3-state Potts model on the triangular lattice, with J₁, J₂, J₃, J₄ and J₅

The infinite triangular lattice consists of the integer points (x, y), with metric R² = x² + xy + y². Each site has one of 3 colours s, and H = Σ J δ(sᵢ, sⱼ), counting each pair once, with couplings labelled by symmetry class.

class | R² | example | pairs per site
1 | 1 | (0,0) to (1,0) | 3
2 | 3 | (0,0) to (1,1) | 3
3 | 4 | (0,0) to (2,0) | 3
4 | 7 | (0,0) to (2,1) | 6
5 | 9 | (0,0) to (3,0) | 3

Bound the ground-state energy per site, E₀, for (J₁, J₂, J₃, J₄, J₅) = (3, −1, −1, 1, 1), (−10, 1, 6, −2, 1) and (5, 3, 1, 2, 1).

With spatial averages P = ⟨δ(sᵢ, sⱼ)⟩, the energy per site is E = 3J₁P₁ + 3J₂P₂ + 3J₃P₃ + 6J₄P₄ + 3J₅P₅. An inequality that holds in every state of a small cluster can be averaged over all the cluster's symmetry images. That makes it a linear constraint on these moments in any configuration, periodic or not. Below, a, b, c, … are the values on a cluster's sites, in order, and brackets give the classes of their pairs. Each step adds a constraint that the last optimum violates, and minimizes E again. The steps were picked from a wider search, with the final certificate known.

For (3, −1, −1, 1, 1), E = 9P₁ − 3P₂ − 3P₃ + 6P₄ + 3P₅. Term by term, E ≥ −6 at the moments (P₁, P₂, P₃, P₄, P₅) = (0, 1, 1, 0, 0).
On the right triangle a (0,0), b (2,0), c (1,2) [bc in class 2; ab in 3; ac in 4], weights 1, −1, 1 give ⟨Σ N²⟩ = 3 − 2P₂ − 2P₃ + 2P₄ ≥ 1, or L₁ = 1 − P₂ − P₃ + P₄ ≥ 0. Here N is the total weight of the sites of one colour, and 3 integers with a given sum have the least Σ N² when as equal as possible. It was −1 at the last optimum; now linear programming gives E ≥ −3 at (0, 1, 0, 0, 0).
On the parallelogram a (0,−1), b (−1,0), c (2,0), d (1,1) [ab, cd in 1; ac, ad, bd in 4; bc in 5], unit weights give ⟨Σ N²⟩ = 4 + 4P₁ + 6P₄ + 2P₅ ≥ 4+1+1, or L₂ = −1 + 2P₁ + 3P₄ + P₅ ≥ 0. It was −1; now E ≥ −2 at (0, 1, 1/3, 1/3, 0).
On (0,0), (2,0), (0,1) [ac in 1; bc in 2; ab in 3], weights 1, −1, 1 give ⟨Σ N²⟩ = 3 + 2P₁ − 2P₂ − 2P₃ ≥ 1, or L₃ = 1 + P₁ − P₂ − P₃ ≥ 0. It was −1/3; now E ≥ −1 at (0, 1, 0, 1/3, 0).
On a (0,−1), b (−2,0), c (1,0), d (0,1) [cd in 1; ab, ac in 2; ad in 3; bd in 4; bc in 5], weights −1, 1, 1, 1 give ⟨Σ N²⟩ = 4 + 2P₁ − 4P₂ − 2P₃ + 2P₄ + 2P₅ ≥ 1+1, or L₄ = 1 + P₁ − 2P₂ − P₃ + P₄ + P₅ ≥ 0. It was −2/3, but (0, 1/3, 2/3, 1/3, 0) still reaches −1.
On the rhombus a (0,0), b (1,0), c (0,1), d (1,1) [ab, ac, bc, bd, cd in 1; ad in 2], unit weights give ⟨Σ N²⟩ = 4 + 10P₁ + 2P₂ ≥ 4+1+1, or L₅ = −1 + 5P₁ + P₂ ≥ 0. It was −2/3; now E ≥ −9/13 at (2/13, 3/13, 12/13, 3/13, 0).
On a (0,0), b (1,0), c (3,0), d (0,3) [ab in 1; bc in 3; bd in 4; ac, ad, cd in 5], weights 1, −1, 1, 1 give ⟨Σ N²⟩ = 4 − 2P₁ − 2P₃ − 2P₄ + 6P₅ ≥ 1+1, or L₆ = 1 − P₁ − P₃ − P₄ + 3P₅ ≥ 0. It was −4/13; now E ≥ −9/14 at (1/7, 2/7, 6/7, 3/14, 1/14).
On a (0,−1), b (−1,0), c (1,0), d (2,0), e (0,1) [ab, cd, ce in 1; ac, be, de in 2; ae, bc in 3; ad in 4; bd in 5], weights 1, 1, −1, 1, −1 give ⟨Σ N²⟩ = 5 + 2P₁ − 6P₂ − 4P₃ + 2P₄ + 2P₅ ≥ 1, or L₇ = 2 + P₁ − 3P₂ − 2P₃ + P₄ + P₅ ≥ 0. It was −1/7; now E ≥ −39/77 at (13/77, 12/77, 1, 2/11, 9/77).
On (0,0), (0,1), (2,1) [ab in 1; bc in 3; ac in 4], weights 1, 1, −1 give ⟨Σ N²⟩ = 3 + 2P₁ − 2P₃ − 2P₄ ≥ 1, or L₈ = 1 + P₁ − P₃ − P₄ ≥ 0. It was −1/77; now E ≥ −1/2 at (1/6, 1/6, 1, 1/6, 1/6).
The certificate is E + 1/2 = (7/4)L₂ + (3/4)L₅ + (5/4)L₇ + (1/2)L₈, in which no term is negative. From above, a search of periodic cells suggests colour 1 at (0,0); colour 2 at (1,1); otherwise colour 3, with periods (2,0), (0,2) (4-site 2×2 cell). Per cell 2 of 12, 2 of 12, 12 of 12, 4 of 24 and 2 of 12 pairs are alike, which matches the optimum, so E₀ = −1/2.
Relative to the ordering energy (a uniformly random configuration’s energy minus this one’s), 4 + 1/2 = 9/2, the gap went 122%, 56%, 33%, 11%, 11%, 4.3%, 3.2%, 0.14%, 0, and dropping one constraint reopens it to 22% (L₂), 11% (L₅), 3.2% (L₇) or 0.14% (L₈). For general couplings the multipliers are (5J₂ + 17J₅ − J₁ − 2J₄)/4 on L₂, (3J₁ − 3J₂ + 6J₄ − 15J₅)/4 on L₅, (J₁ − 5J₂ + 2J₄ − 5J₅)/4 on L₇, (5J₂ + 23J₅ − J₁ − 14J₄)/2 on L₈ and 6J₄ − 3J₃ − 9J₅ on (1 − P₃). Varying J₃ alone, the proof holds for J₃ ≤ −1.

For (−10, 1, 6, −2, 1), E = −30P₁ + 3P₂ + 18P₃ − 12P₄ + 3P₅. With L₁ to L₈, E ≥ −41 at (1, 0, 0, 1, 1/3).
On (0,0), (1,0), (2,0) [ab, bc in 1; ac in 3], weights 1, −1, 1 give ⟨Σ N²⟩ = 3 − 4P₁ + 2P₃ ≥ 1, or L₉ = 1 − 2P₁ + P₃ ≥ 0. It was −1; now E ≥ −53/2 at (1/2, 0, 0, 1, 1/6).
On the sites of L₈, weights −1, 1, 1 give ⟨Σ N²⟩ = 3 − 2P₁ + 2P₃ − 2P₄ ≥ 1, or L₁₀ = 1 − P₁ + P₃ − P₄ ≥ 0. It was −1/2; now E ≥ −22 at (1, 0, 1, 1, 2/3).
On (0,0), (3,0), (0,1) [ac in 1; bc in 4; ab in 5], weights 1, 1, −1 give ⟨Σ N²⟩ = 3 − 2P₁ − 2P₄ + 2P₅ ≥ 1, or L₁₁ = 1 − P₁ − P₄ + P₅ ≥ 0. It was −1/3; now E ≥ −21 at (1, 0, 1, 1, 1).
On (1,0), (3,1), (0,2) [ac in 2; ab, bc in 4], weights 1, −1, 1 give ⟨Σ N²⟩ = 3 + 2P₂ − 4P₄ ≥ 1, or L₁₂ = 1 + P₂ − 2P₄ ≥ 0. It was −1, but (1/2, 0, 0, 1/2, 0) still reaches −21.
On a (0,0), b (3,0), c (0,1), d (1,1) [ac, cd in 1; ad, bd in 2; bc in 4; ab in 5], weights 1, 1, −1, 1 give ⟨Σ N²⟩ = 4 − 4P₁ + 4P₂ − 2P₄ + 2P₅ ≥ 1+1, or L₁₃ = 1 − 2P₁ + 2P₂ − P₄ + P₅ ≥ 0. It was −1/2; now E ≥ −81/4 at (1/2, 1/4, 0, 1/2, 0).
On a (0,0), b (2,0), c (2,1), d (0,2) [bc in 1; cd in 2; ab, ad, bd in 3; ac in 4], weights 1, 1, −1, 1 give ⟨Σ N²⟩ = 4 − 2P₁ − 2P₂ + 6P₃ − 2P₄ ≥ 1+1, or L₁₄ = 1 − P₁ − P₂ + 3P₃ − P₄ ≥ 0. It was −1/4; now E ≥ −141/7 at (4/7, 2/7, 1/7, 4/7, 1/7).
On a (0,−1), b (0,0), c (1,0), d (2,0), e (−1,1) [ab, bc, be, cd in 1; ac, ae, ce in 2; bd in 3; ad, de in 4], weights 1, −1, 1, −1, 1 give ⟨Σ N²⟩ = 5 − 8P₁ + 6P₂ + 2P₃ − 4P₄ ≥ 1, or L₁₅ = 2 − 4P₁ + 3P₂ + P₃ − 2P₄ ≥ 0. It was −3/7; now E ≥ −39/2 at (5/8, 1/2, 1/4, 5/8, 1/4).
On a (0,0), b (2,0), c (−1,1), d (2,1), e (0,2) [ac, bd in 1; ce, de in 2; ab, ae, be in 3; ad, bc in 4; cd in 5], weights 1, 1, −1, −1, 1 give ⟨Σ N²⟩ = 5 − 4P₁ − 4P₂ + 6P₃ − 4P₄ + 2P₅ ≥ 1, or L₁₆ = 2 − 2P₁ − 2P₂ + 3P₃ − 2P₄ + P₅ ≥ 0. It was −1/2; now E ≥ −18 at (1, 1, 1, 1, 1).
The certificate is E + 18 = 6L₉ + 3L₁₅ + 3L₁₆. Take colour 1 everywhere. Per cell 3 of 3, 3 of 3, 3 of 3, 6 of 6 and 3 of 3 pairs are alike, which matches the optimum, so E₀ = −18.
Relative to the ordering energy, −6 + 18 = 12, the gap went 192%, 71%, 33%, 25%, 25%, 19%, 18%, 13%, 0, and dropping one constraint reopens it to 40% (L₉), 17% (L₁₅) or 13% (L₁₆).

For (5, 3, 1, 2, 1), E = 15P₁ + 9P₂ + 3P₃ + 12P₄ + 3P₅. With L₁ to L₁₆, E ≥ 24/5 at (1/5, 0, 0, 0, 3/5).
On a (1,0), b (2,0), c (−1,1), d (0,3) [ab in 1; ac in 2; ad, bc, bd, cd in 4], unit weights give ⟨Σ N²⟩ = 4 + 2P₁ + 2P₂ + 8P₄ ≥ 4+1+1, or L₁₇ = −1 + P₁ + P₂ + 4P₄ ≥ 0. It was −4/5; now E ≥ 27/5 at (1/5, 0, 0, 1/5, 0).
On the centred triangle a (0,0), b (3,0), c (1,1), d (0,3) [ac, bc, cd in 2; ab, ad, bd in 5], unit weights give ⟨Σ N²⟩ = 4 + 6P₂ + 6P₅ ≥ 4+1+1, or L₁₈ = −1 + 3P₂ + 3P₅ ≥ 0. It was −1; now E ≥ 32/5 at (1/5, 0, 0, 1/5, 1/3).
On the rectangle a (0,0), b (2,0), c (−1,2), d (1,2) [ac, bd in 2; ab, cd in 3; ad, bc in 4], unit weights give ⟨Σ N²⟩ = 4 + 4P₂ + 4P₃ + 4P₄ ≥ 4+1+1, or L₁₉ = −1 + 2P₂ + 2P₃ + 2P₄ ≥ 0. It was −3/5; now E ≥ 7 at (1/6, 1/6, 1/6, 1/6, 1/6).
On a (0,−1), b (1,−1), c (−1,0), d (0,0), e (1,0), f (2,0), g (−1,1), k (0,1) [ab, ac, ad, bd, be, cd, cg, de, dg, dk, ef, ek, gk in 1; ae, ag, bc, bf, bk, ck, eg, fk in 2; ak, bg, ce, df in 3; af, fg in 4; cf in 5], unit weights give ⟨Σ N²⟩ = 8 + 26P₁ + 16P₂ + 8P₃ + 4P₄ + 2P₅ ≥ 9+9+4, or L₂₀ = −7 + 13P₁ + 8P₂ + 4P₃ + 2P₄ + P₅ ≥ 0. It was −7/3; now E ≥ 35/4 at (1/6, 1/6, 3/4, 1/6, 1/6).
The certificate is E − 35/4 = (6/5)L₂ + (9/40)L₅ + (69/40)L₁₇ + (7/20)L₁₈ + (3/4)L₂₀. Take colour 1 at (0,0), (0,1), (2,1), (0,3); colour 2 at (1,0), (2,0), (3,0), (1,2); otherwise colour 3, with periods (2,2), (−2,4) (12-site 2√3×2√3 cell). Per cell 6 of 36, 6 of 36, 27 of 36, 12 of 72 and 6 of 36 pairs are alike, which matches the optimum, so E₀ = 35/4.
Relative to the ordering energy, 14 − 35/4 = 21/4, the gap went 75%, 64%, 45%, 33%, 0, and dropping one constraint reopens it to 7.7% (L₂), 1.1% (L₅), 21% (L₁₇), 3.4% (L₁₈) or 33% (L₂₀). As P₂ = 1/6 − (1/2)L₂ + (1/8)L₅ + (3/8)L₁₇ + (1/6)L₁₈, any configuration within ε of E₀ has 1/6 − (5/12)ε ≤ P₂ ≤ 1/6 + (5/9)ε.

The searches whose results were kept took 0.6 s.